Two electrons on a ring with a barrier

Two electrons (ħ = m = 1) move in the continuum on a ring of circumference 12, with −6 ≤ x ≤ 6, in the potential v(x) = 2χ[−0.5, 0.5], where χ is 1 on its interval and 0 elsewhere. They have the softened Coulomb repulsion w(r) = 0.5/√(r² + 0.0625) along the chord r = (12/π)|sin(πΔx/12)|. E is the lowest singlet without flux. What does a flux Φ of half a quantum do?

Bounds, including those on w and one-electron levels, are rounded outwards (lower ones down, upper ones up). Gaps come from the printed numbers.

The lowest one-electron levels are:
Φ | orbital | free wavenumber | energy to first order in v | certified at least
0 | 1 | 0 | 0 + 0.167 | 0.032
0 | 2, 3 | ±(1/6)π | 0.137 + 0.167 ± 0.159 | 0.142, 0.291
0 | 4, 5 | ±(1/3)π | 0.548 + 0.167 ± 0.138 | 0.570, 0.799
½ | 1, 2 | ±(1/12)π | 0.034 + 0.167 ± 0.165 | 0.035, 0.129
Dropping w gives E ≥ 2 × 0.032 = 0.064, and w ≥ w(12/π) ≥ 0.130 raises that to 0.194.

A preliminary trial state gives E ≤ 0.32. Bazley's inequality w ≥ P[P(w + c)⁻¹P]⁻¹P − c holds for any projection P and shift c > 0. If P keeps the orbital products with energy under the cutoff 0.32 + c, all others stay at or above 0.32, and a finite matrix gives the bound. For the orbitals (1,1) alone, ⟨w⟩ ≈ 0.424 would become 1/2.084 − 0.2 ≈ 0.280 at c = 0.2. The cutoff 0.52 keeps five singlets and gives 0.311. The best trial state's main configurations in the first eight orbitals have these uncertified weights.
orbitals | energy | in that matrix's lowest state | in the best trial state
(1,1) | 2 × 0.032 = 0.064 | 0.7630 | 0.7036
(2,2) | 2 × 0.142 = 0.284 | 0.1667 | 0.1966
(1,3) | 0.032 + 0.291 = 0.323 | 0.0703 | 0.0860
(3,3) | 2 × 0.291 = 0.582 | left out | 0.0099
(2,4) | 0.142 + 0.570 = 0.712 | left out | 0.0026
(4,4) | 2 × 0.570 = 1.140 | left out | 0.0005
(5,5) | 2 × 0.799 = 1.598 | left out | 0.0002
all others | – | under 0.0005 | 0.0006

Rayleigh–Ritz gives upper bounds, and gaps are relative to w's effect, 0.253.
c | cutoff | states | lower | upper | gap | time
0.2 | 0.52 | 5 | 0.311 | 0.326 | 5.9% | 20 ms
1 | 1.32 | 14 | 0.3157 | 0.3182 | 0.99% | 20 ms
3 | 3.32 | 38 | 0.31668 | 0.31727 | 0.23% | 30 ms
10 | 10.32 | 120 | 0.316937 | 0.317021 | 0.033% | 40 ms
30 | 30.32 | 351 | 0.316965 | 0.316981 | 0.0063% | 0.13 s
So 0.316965 ≤ E ≤ 0.316981. The trial state has ⟨w⟩ ≈ 0.178 and largest natural occupations 1.558, 0.399, 0.042, 0.001.

The same method encloses the other states.
state | bound without w | main orbitals and weight | lower | upper | minus E
lowest triplet at Φ = 0 | 0.174 | (1,2), 99% | 0.337925 | 0.337939 | [0.020944, 0.020974]
lowest singlet at Φ = ½ | 0.070 | (1,1), 66% | 0.326563 | 0.326575 | [0.009582, 0.009610]
lowest triplet at Φ = ½ | 0.164 | (1,2), 99% | 0.328661 | 0.328679 | [0.011680, 0.011714]
The flux raises the ground state by between 0.009582 and 0.009610. The ground state is a singlet at both fluxes.

Other repulsions give:
w | ground state at Φ = 0 | at Φ = ½ | shift
0.05/√(r² + 0.0625) | singlet [0.10446, 0.10448] | singlet [0.11191, 0.11193] | [0.00743, 0.00747]
0.125/√(r² + 0.0625) | singlet [0.15385, 0.15387] | singlet [0.16257, 0.16259] | [0.00870, 0.00874]
0.25/√(r² + 0.0625) | singlet [0.21835, 0.21837] | singlet [0.22795, 0.22797] | [0.00958, 0.00962]
0.75/√(r² + 0.0625) | singlet [0.40134, 0.40137] | triplet [0.40680, 0.40682] | [0.00543, 0.00548]